An image state outside a metal in a pressing field

The image charge is 1, so v = 0.25/z. In atomic units H = −½ d²/dz² + V on the continuum z > 0, with a hard wall at 0 and V = −v + 0.01z. Enclose E, the second level.

Bounds are rounded outwards (lower ones down, upper ones up), and coefficients so as to lower each tangent and raise the parabola; even an exact value may get a small safety margin. Gaps and percentages come from the printed numbers.

Since V ≥ −0.25/z, the Coulomb level with one node, n = 2, gives E ≥ −0.25²/(2·2²) = −1/128. V is convex in 1/z, so it lies above its tangent at z = 6.4, 0.1279 − 0.6597/z. Hence E ≥ 0.1279 − 0.6597²/(2·2²) ≥ 0.0734. V is concave in z², so it lies below the parabola 0.01251 + 0.0006251z² that touches at z = 10. Its frequency is ω = √0.0012502, so E ≤ 0.01251 + 3.5ω ≤ 0.13627.

Some values, each from the unrounded v:
z | V | tangent | parabola
0.3 | −0.830 | −2.07 | 0.0126
0.9 | −0.269 | −0.605 | 0.0130
2 | −0.105 | −0.202 | 0.0150
4 | −0.0225 | −0.0370 | 0.0225
7 | 0.0343 | 0.0337 | 0.0431
9 | 0.0622 | 0.0546 | 0.0631
10 | 0.0750 | 0.0619 | 0.0750
20 | 0.188 | 0.0949 | 0.263
40 | 0.394 | 0.111 | 1.01

Temple's E ≥ ⟨H⟩ − variance/(ρ − ⟨H⟩) needs a floor ρ under all but two levels. The tangent at z = 8.6, with n = 3, gives 0.1719 − 0.9897²/(2·3²) ≥ 0.1174. Counting nodes in a staircase below V gives ρ = 0.1674.

Lehmann's and Ritz's bounds from z (1 + (α − 0.25)z)exp(−αz), with a geometric sequence of α chosen afresh in each row. The moments (uncertified) are Ritz's, and the variance is that of the mixture with the highest Temple bound. Gaps are relative to the last ⟨v⟩.
functions | first α | ratio | ⟨z⟩ | ⟨v⟩ | variance | lower | upper | gap/⟨v⟩ | seconds, given the α
2 | 0.33 | 1.3 | 9.82 | 0.0448 | 4.4e-4 | 0.1032 | 0.1112 | 0.17 | 0.01
3 | 0.39 | 1.3 | 9.13 | 0.0460 | 1.1e-4 | 0.1063 | 0.1083 | 0.043 | 0.01
4 | 0.3 | 1.2 | 8.92 | 0.0467 | 8.9e-5 | 0.10706 | 0.10771 | 0.014 | 0.01
6 | 0.4 | 1.2 | 8.71 | 0.0470 | 4.7e-6 | 0.107252 | 0.107308 | 0.0012 | 0.02
9 | 0.2 | 1.2 | 8.72 | 0.0470 | 2.9e-7 | 0.1072974 | 0.1073008 | 7.2e-5 | 0.03
13 | 0.2 | 1.2 | 8.72 | 0.0470 | 1.6e-8 | 0.10730026 | 0.10730049 | 4.9e-6 | 0.04
18 | 0.2 | 1.2 | 8.72 | 0.0470 | 3.5e-10 | 0.1073004567 | 0.1073004622 | 1.2e-7 | 0.05

So 0.1073004567 ≤ E ≤ 0.1073004622. Half of the variance comes from z < 10 with two functions, and from z < 14 with 18. Relative to ⟨v⟩, the earlier lower bounds fall short of the best upper one by 245% (Coulomb) and 72% (tangent).

Some low levels:
level | tangent | parabola | lower | upper
1 | 0.002 | 0.04475 | 0.014942 | 0.014943
2 | 0.0734 | 0.13627 | 0.107300 | 0.107301
3 | 0.1174 | 0.1994 | 0.169496 | 0.169501
4 | 0.1531 | 0.2527 | 0.221237 | 0.221314